Density-matrix conditions for a seven-site cluster with 10 bonds in the Hubbard model

The seven sites have one orbital each, and the 10 bonds are 1–2–3–4–5, 6–7, 1–4, 1–5, 1–6, 1–7 and 2–5. The Hamiltonian is H = −t Σ hᵢⱼ + U Σ nᵢ↑nᵢ↓, where hᵢⱼ = Σσ (c†ᵢσ cⱼσ + h.c.) hops along a bond. Here t = −1 and U = 12, so energies are in units of |t|.

We bound E₀, the lowest energy of this finite lattice model with seven electrons and any spin, by minimizing ⟨H⟩ under conditions that every two-electron density matrix obeys. The dual solutions are verified in interval arithmetic.

Bounds are rounded outwards (lower ones down, upper ones up). Gaps, gains and their percentages come from the printed numbers.

The one-electron levels are −2.273, −1.414, −1, 0, 0.140, 1.414 and 3.133, so seven free electrons leave an open shell, with one in the orbital at 0. The best determinant found gives E₀ ≤ −1.315 and a Lanczos vector of spin 1/2 over 1225 determinants gives E₀ ≤ −1.740, a correlation energy of 0.425.

Averaged over spin rotations and the four permutations of the sites that preserve H, the one- and two-electron density matrices have 287 distinct entries, which fix ⟨H⟩ and are tied by ⟨Σnᵢ⟩ = 7 and ⟨c†c(Σnᵢ − 7)⟩ = 0. Condition D asks for ⟨A†A⟩ ≥ 0 for every combination A of products cc, which gives blocks of 28 singlet and 21 triplet pairs. Alone, it lets all 21 electron pairs take the ground state of two electrons with the one-body terms divided by 6. That energy is at least −0.6111 for a singlet and −0.6146 for a triplet, so E₀ ≥ 21×(−0.6146) = −12.9066. This puts 3.50 electrons in one orbital.

Q does the same for c†c†, and G for c†c less a constant, with 49 charge and 49 spin operators. T1 and T2 ask for ⟨A†A + AA†⟩ ≥ 0 with A made of ccc or of c†cc, in which three-electron terms cancel; T2 has 343 spin-½ and 147 spin-3/2 operators. Symmetry splits the blocks further.

conditions | largest block | seconds | E₀ ≥ | gap/correlation energy
DQ | 17 | 0.09 | −3.724 | 467%
DG | 27 | 0.1 | −2.329 | 139%
DQG | 27 | 0.2 | −2.234 | 116%
DQG + T1 | 50 | 0.4 | −1.917 | 42%
DQG + T2 terms within a bond | 38 | 0.2 | −2.159 | 99%
DQG + T2 terms on any two sites | 71 | 0.3 | −1.911 | 40%
DQG + T1 + T2 | 155 | 2.1 | −1.814 | 17%
DQG at Sᶻ = ½, without the spin average | 53 | 1 | −2.149 | 96%

The optima found violate the missing conditions by these lowest eigenvalues, for A with a unit vector of coefficients over distinct products of spin orbitals.

optimum | Q (singlet, triplet) | G (charge, spin) | T1 (spin ½, 3/2) | T2 (spin ½, 3/2)
D | −2.5, −0.75 | −8.8, −1.8 | −2.5, −0.75 | −8.8, −1.8
DQ | imposed | −0.79, −0.78 | −0.27, −0.18 | −0.88, −0.87
DG | −0.088, ≥ 0 | imposed | −0.17, −0.061 | −0.25, −0.15
DQG | imposed | imposed | −0.11, −0.079 | −0.17, −0.13
DQG + T1 | imposed | imposed | imposed | −0.054, −0.063

A most violated T2 operator at the DQG optimum has 1%, 56% and 43% of its weight on one, two and three sites. Of the 0.420 that T1 and T2 gain together, T1 alone brings 75% and T2 within bonds 18%. Taking one block out of DQG lowers its unrounded bound by 0.351 for G's spin block, 0.102 for G's charge block, 0.095 for Q's singlets and 0.087 for D's singlets, and by under 0.001 for D's triplets or Q's triplets. Some of the uncertified optimal moments compare with the symmetry-averaged trial state's as follows.

moment | DQ | DQG | all five | trial state
⟨n₁⟩ | 1.004 | 1.005 | 0.997 | 0.990
⟨n₂⟩ | 0.997 | 0.999 | 1.001 | 1.004
⟨n₃⟩ | 0.993 | 0.999 | 0.999 | 1.000
⟨n₅⟩ | 1.001 | 1.000 | 0.998 | 0.995
⟨n₆⟩ | 1.003 | 1.000 | 1.002 | 1.003
⟨n₁↑n₁↓⟩ | 0.030 | 0.032 | 0.027 | 0.017
⟨n₂↑n₂↓⟩ | 0.020 | 0.022 | 0.023 | 0.025
⟨n₃↑n₃↓⟩ | 0.017 | 0.017 | 0.017 | 0.015
⟨n₅↑n₅↓⟩ | 0.022 | 0.022 | 0.018 | 0.013
⟨n₆↑n₆↓⟩ | 0.023 | 0.019 | 0.017 | 0.018
⟨h₁₂⟩ | −0.366 | −0.366 | −0.343 | −0.393
⟨h₁₅⟩ | −0.656 | −0.374 | −0.250 | −0.011
⟨h₁₆⟩ | −0.499 | −0.407 | −0.257 | −0.165
⟨h₂₃⟩ | −0.666 | −0.452 | −0.427 | −0.388
⟨h₂₅⟩ | −0.466 | −0.394 | −0.350 | −0.389
⟨S₁·S₂⟩ | −0.229 | −0.206 | −0.283 | −0.390
⟨S₁·S₅⟩ | −0.722 | −0.176 | −0.105 | 0.231
⟨S₁·S₆⟩ | −0.488 | −0.252 | −0.110 | −0.0003
⟨S₂·S₃⟩ | −0.647 | −0.358 | −0.432 | −0.393
natural occupation 3 | 1.467 | 1.233 | 1.172 | 1.023
natural occupation 4 | 0.975 | 0.967 | 0.999 | 1.000
natural occupation 5 | 0.761 | 0.929 | 0.953 | 1.000

As the electron number N varies, the first three rungs give these lower bounds.

N | best determinant | trial spin | E₀ ≤ | DQ | DG | DQG | last gap/correlation energy
3 | −4.687 | 1/2 | −4.811 | −5.189 | −4.919 | −4.904 | 75%
4 | −4.980 | 1 | −5.727 | −6.297 | −5.873 | −5.854 | 17%
5 | −4.546 | 1/2 | −4.996 | −6.571 | −5.824 | −5.711 | 159%
6 | −3.303 | 0 | −3.896 | −6.046 | −5.017 | −4.876 | 165%
7 | −1.315 | 1/2 | −1.740 | −3.724 | −2.329 | −2.234 | 116%
8 | 8.822 | 0 | 7.535 | 5.113 | 4.382 | 6.637 | 70%
9 | 19.871 | 1/2 | 18.405 | 16.316 | 12.992 | 17.628 | 53%